Cutting a C₂₄H₁₈ non-Kekulé diradical with four hexagons into fragments: lower bounds in the Hubbard model

The molecule is C₂₄H₁₈, with the SMILES [CH](c1ccccc1)c1cc([CH]c2ccccc2)c2ccccc2c1. Its 24 carbons, numbered in that order, have one π orbital each, and the 27 bonds are 1–2–…–7, 8–9–…–17, 18–19–…–24, 1–8, 2–7, 8–24, 10–18, 12–17 and 18–23. The Hamiltonian is H = −t Σ hᵢⱼ + U Σ nᵢ↑nᵢ↓, where hᵢⱼ = Σσ (c†ᵢσ cⱼσ + h.c.) hops along a bond. Here t = 1 and U = 12, so energies are in units of t.

We bound E₀, the lowest energy of this finite lattice model with 24 π electrons, using interacting pieces of at most six atoms.

Bounds are rounded outwards (lower ones down, upper ones up). Gaps and percentages come from the printed numbers.

From above, the best determinant found, with Sᶻ = 1, gives −4.458 and a matrix-product state of bond dimension 300 gives E₀ ≤ −5.856, with a hopping energy of −11.4. For a lower bound, put xᵢ = nᵢ − 1 and qᵢ = xᵢ²/2. Since Σxᵢ = 0, the on-site terms equal 12Σqᵢ. If H is cut into pieces, E₀ is at least the sum of their lowest eigenvalues, each taken over all electron numbers N and spins S (Anderson's bound).

Start with the bonds. Each term is shared equally among those of the 27 pieces that contain it. Like pieces share a row.

piece | how many | N, S | energy ≥
−h₁₂ + 6q₁ + 4q₂ | 14 | 2, 0 | −0.70157
−h₃₄ + 6(q₃ + q₄) | 11 | 2, 0 | −0.60556
−h₁₀,₁₈ + 4(q₁₀ + q₁₈) | 2 | 2, 0 | −0.82843

So E₀ ≥ −14×0.70157 − 11×0.60556 − 2×0.82843 = −18.14000. The pieces' ground states disagree: ⟨q₁₀⟩ is 0.055 in {9, 10} but 0.073 in {10, 18} (the symmetry-averaged trial state has 0.024). Moving a little of a term to the piece where it contributes the higher energy raises the sum.

The next table tunes the shares, then adds a free-electron piece that spans the whole graph (its minimum is −Σ|one-electron levels|), and then lets overlapping pieces trade terms Sᵢ·Sⱼ, xᵢxⱼ and longer hops that cancel in the sum. A linking piece is a bond that those rings miss, with its neighbours if that makes at most six.

pieces | how many | atoms in each | equal | tuned | free piece | trades | gap/hopping energy | seconds
bonds | 27 | 2 | −18.14 | −18.01 | −17.87 | −17.87 | 105% | 3.2
stars (an atom and its neighbours) | 24 | 3–4 | −9.96 | −7.35 | −7.35 | −7.18 | 12% | 13
connected triples | 36 | 3 | −10.80 | −8.48 | −8.48 | −8.46 | 23% | 18
hexagons with linking pieces | 8 | 5–6 | −7.86 | −6.76 | −6.76 | −6.61 | 6.6% | 37
connected sets of four | 53 | 4 | −10.20 | −6.98 | −6.98 | −6.66 | 7.1% | 120
bonds with all their neighbours | 27 | 4–6 | −9.22 | −6.62 | −6.62 | −6.40 | 4.8% | 57

For the bonds with all their neighbours, the three steps remove 77%, 0% and 7% of the equal shares' gap.

Here is a whole certificate on the hexagons with linking pieces, with the shares from the column “tuned” rounded. A piece's slack is its mean in the trial state less its bound.

piece | copies | N, S | energy ≥ | slack
−0.8h₁₂ − 0.25h₁₈ − 0.55(h₂₃ + h₂₇) + 6.1q₁ + 12.3q₂ + 0.75(q₃ + q₇) − 0.05q₈ | 1 | 5, 1/2 | −0.512 | 0.077
−0.2h₁₂ − 0.75h₁₈ − 0.6h₈₉ − 0.45h₈,₂₄ + 5.9q₁ − 0.05q₂ + 11.2q₈ + 1.6q₉ + 0.2q₂₄ | 1 | 5, 1/2 | −0.476 | 0.071
−0.45(h₂₃ + h₂₇) − (h₃₄ + h₄₅ + h₅₆ + h₆₇) − 0.25q₂ + 11.25(q₃ + q₇) + 12(q₄ + q₅ + q₆) | 1 | 5, 1/2 or 7, 1/2 | −1.164 | 0.032
−0.4(h₈₉ + h₉,₁₀) − 0.55h₈,₂₄ − 0.25h₁₀,₁₈ − 0.45h₁₈,₂₃ − h₂₃,₂₄ + 0.85q₈ + 9.45q₉ + 0.5q₁₀ + 3.8q₁₈ + 6.35q₂₃ + 11.8q₂₄ | 1 | 6, 0 | −0.845 | 0.251
−0.6h₉,₁₀ − 0.8h₁₀,₁₁ − 0.75h₁₀,₁₈ − 0.25h₁₁,₁₂ + 0.95q₉ + 11.55q₁₀ + 6.35q₁₁ − 0.05q₁₂ + 1.85q₁₈ | 1 | 5, 1/2 | −0.641 | 0.136
−0.2h₁₀,₁₁ − 0.75h₁₁,₁₂ − 0.55(h₁₂,₁₃ + h₁₂,₁₇) − 0.05q₁₀ + 5.65q₁₁ + 12.3q₁₂ + 0.75(q₁₃ + q₁₇) | 1 | 5, 1/2 | −0.473 | 0.069
−0.45(h₁₂,₁₃ + h₁₂,₁₇) − (h₁₃,₁₄ + h₁₄,₁₅ + h₁₅,₁₆ + h₁₆,₁₇) − 0.25q₁₂ + 11.25(q₁₃ + q₁₇) + 12(q₁₄ + q₁₅ + q₁₆) | 1 | 5, 1/2 or 7, 1/2 | −1.164 | 0.030
−(h₁₈,₁₉ + h₁₉,₂₀ + h₂₀,₂₁ + h₂₁,₂₂ + h₂₂,₂₃) − 0.55h₁₈,₂₃ + 6.35q₁₈ + 12(q₁₉ + q₂₀ + q₂₁ + q₂₂) + 5.65q₂₃ | 1 | 6, 0 | −1.488 | 0.240

So E₀ ≥ −0.512 − 0.476 − 1.164 − 0.845 − 0.641 − 0.473 − 1.164 − 1.488 = −6.763. The slacks add up to 0.906, which is this certificate's gap up to rounding, and 28% of that lies in the piece on {8, 9, 10, 18, 23, 24}. The best entry in the table of all the cuts gives −6.40 ≤ E₀ ≤ −5.856.